He₂³⁺ along a magnetic field of 1.2e9 T

Nuclei of charges 2 and 2 are fixed on the z axis at −0.1 and 0.1, at distances r₁ and r₂ from the electron. In atomic units the nonrelativistic electron has H = ½(p + A)² − 2500 − 2/r₁ − 2/r₂, with A = 2500(−y, x, 0), so B = 5000, and the lowest Landau level is at 0. In the 3D continuum, enclose E, the lowest level with L_z = −3.

Bounds, including those on constants and percentages, are rounded outwards (lower ones down, upper ones up), as are the least and greatest depths. Gaps and percentages come from the printed numbers.

A share 0.01 of p²/2 holds the united charge's level n = 4 at −0.5/0.01, and lowers the Landau level by 10000(1 − √0.99) ≈ 50.1, so E ≥ −101.

The Landau level n costs 5000n. Let Vₙ(z) be the attraction's element between levels 0 and n. A unit charge at the origin has V₀ = 50·[(15 − 18ζ² + 12ζ⁴ − 8ζ⁶)g + 30ζ − 16ζ³ + 8ζ⁵]/48, with ζ = 50·|z| and g = √π exp(ζ²) erfc ζ. That peaks at (5/16)√(2500π) ≤ 27.7, where (Vₙ/V₀)² = 1/16, 9/640 and 5/1024 for n = 1, 2, 3, and falls as 1/|z| − 0.0008/|z|³. On n ≥ 1, a computed matrix norm gives 1/r ≤ 0.43n√B, so the attraction uses at most 4·0.43/√5000 ≤ 0.025 of those levels' cost. Completing the square on them puts E between the lowest levels of the 1D wells V₀ (of all the nuclei) and
  W = V₀ + Y/0.975,  Y = Σ Vₙχₙ over all n ≥ 1.
Freezing z gives χₙ = Vₙ/(5000n), and Schur's test allows the smoothed χₙ = (5000n + ½p_z²)⁻¹Vₙ. The table's Y is summed from unrounded Vₙ.
z | axial attraction | V₀ | V₁ | V₂ | frozen Y | smoothed Y
0 | 40.0 | 37.2 | 1.23 | 0.091 | 3.0e-4 | 3.3e-4
0.1 | ∞ | 65.2 | 13.9 | 6.6 | 0.045 | 0.038
0.11 | 210 | 62.3 | 12.2 | 5.3 | 0.033 | 0.030
0.12 | 109 | 56.4 | 8.92 | 3.2 | 0.017 | 0.017
0.14 | 58.3 | 44.3 | 4.18 | 0.96 | 0.0036 | 0.0040
0.18 | 32.1 | 29.5 | 1.09 | 0.11 | 2.4e-4 | 2.7e-4
0.3 | 15.0 | 14.8 | 0.105 | 0.0021 | 2.2e-6 | 2.3e-6
0.9 | 4.50 | 4.50 | 0.00235 | 3.0e-6 | 1.1e-9 | 1.1e-9

The nodes of u″ = −q²u, q² = 2(depth + ε), count the levels below ε. Take ε = −39.8 with the frozen W's greatest depth in each step, and ε = −31.7 with V₀'s least. Start from u′(0) = 0, by symmetry, and carry q and u′/u unrounded.
z | greatest | q | final u′/u | least | q | final u′/u
0 to 0.04 | 41.8 | 2.00 | −0.160 | 37.2 | 3.32 | −0.443
0.04 to 0.06 | 48.3 | 4.12 | −0.503 | 41.6 | 4.45 | −0.847
0.06 to 0.07 | 53 | 5.14 | −0.771 | 48.2 | 5.74 | −1.19
0.07 to 0.09 | 63.3 | 6.86 | −1.74 | 52.9 | 6.51 | −2.09
0.09 to 0.11 | 65.3 | 7.14 | −2.87 | 62.2 | 7.81 | −3.47
0.11 to 0.13 | 62.4 | 6.72 | −4.01 | 50 | 6.05 | −4.52
0.13 to 0.14 | 50.1 | 4.54 | −4.40 | 44.3 | 5.02 | −4.99
0.14 to 0.17 | 44.4 | 3.03 | −5.38 | 32.2 | 1.00 | −5.91
0.17 to 0.2 | 32.4 | 3.85i | −5.89 | 25.1 | 3.63i | −6.70
0.2 to 0.26 | 25.3 | 5.39i | −6.39 | 17.6 | 5.31i | −8.28
Beyond 0.26 the depths 17.7 and 0 add a node if u′/u < −6.65 and −7.96. With 0 and 1 nodes in z > 0, −39.8 ≤ E ≤ −31.7.

With fine steps, and χ₁ to χ_N smoothed and used in the trial f(z)(|0⟩ + Σχₙ|n⟩):
N | lower | upper | gap/binding | seconds
0 | −35.856 | −35.845 | 0.031% | 0.6
1 | −35.8556 | −35.8526 | 0.0084% | 0.6
3 | −35.8555 | −35.8533 | 0.0061% | 0.6
10 | −35.8555 | −35.8534 | 0.0059% | 0.6
Relative gaps use the electron's binding energy at the best upper bound, 35.8534, or about 976 eV. The adiabatic approximation, which keeps V₀ alone, has its level between −35.8474 and −35.8456. So the fine steps account for a gap of at most 0.0051%, and that approximation misses between 0.016% and 0.028% of the binding. The binding energy is overstated 2.8 times by the shared kinetic energy.

The adiabatic state has ⟨V₀⟩ ≈ 42.6 and √⟨z²⟩ ≈ 0.141 (uncertified), and rms distance from the axis √(8/5000) ≈ 0.0400.

At spacing R the nuclei repel with 4/R:
R | E from | to | total from | to
0.05 | −45.188 | −45.184 | 34.812 | 34.816
0.1 | −42.198 | −42.195 | −2.198 | −2.195
0.15 | −38.893 | −38.890 | −12.227 | −12.223
0.2 | −35.856 | −35.853 | −15.856 | −15.853
0.3 | −31.035 | −31.033 | −17.702 | −17.699
0.4 | −27.663 | −27.660 | −17.663 | −17.660
0.8 | −21.764 | −21.761 | −16.764 | −16.761
So the total has a local minimum between R = 0.2 and 0.4. A lone He⁺ with L_z = −3 has its lowest level between −18.529 and −18.526, below every total here.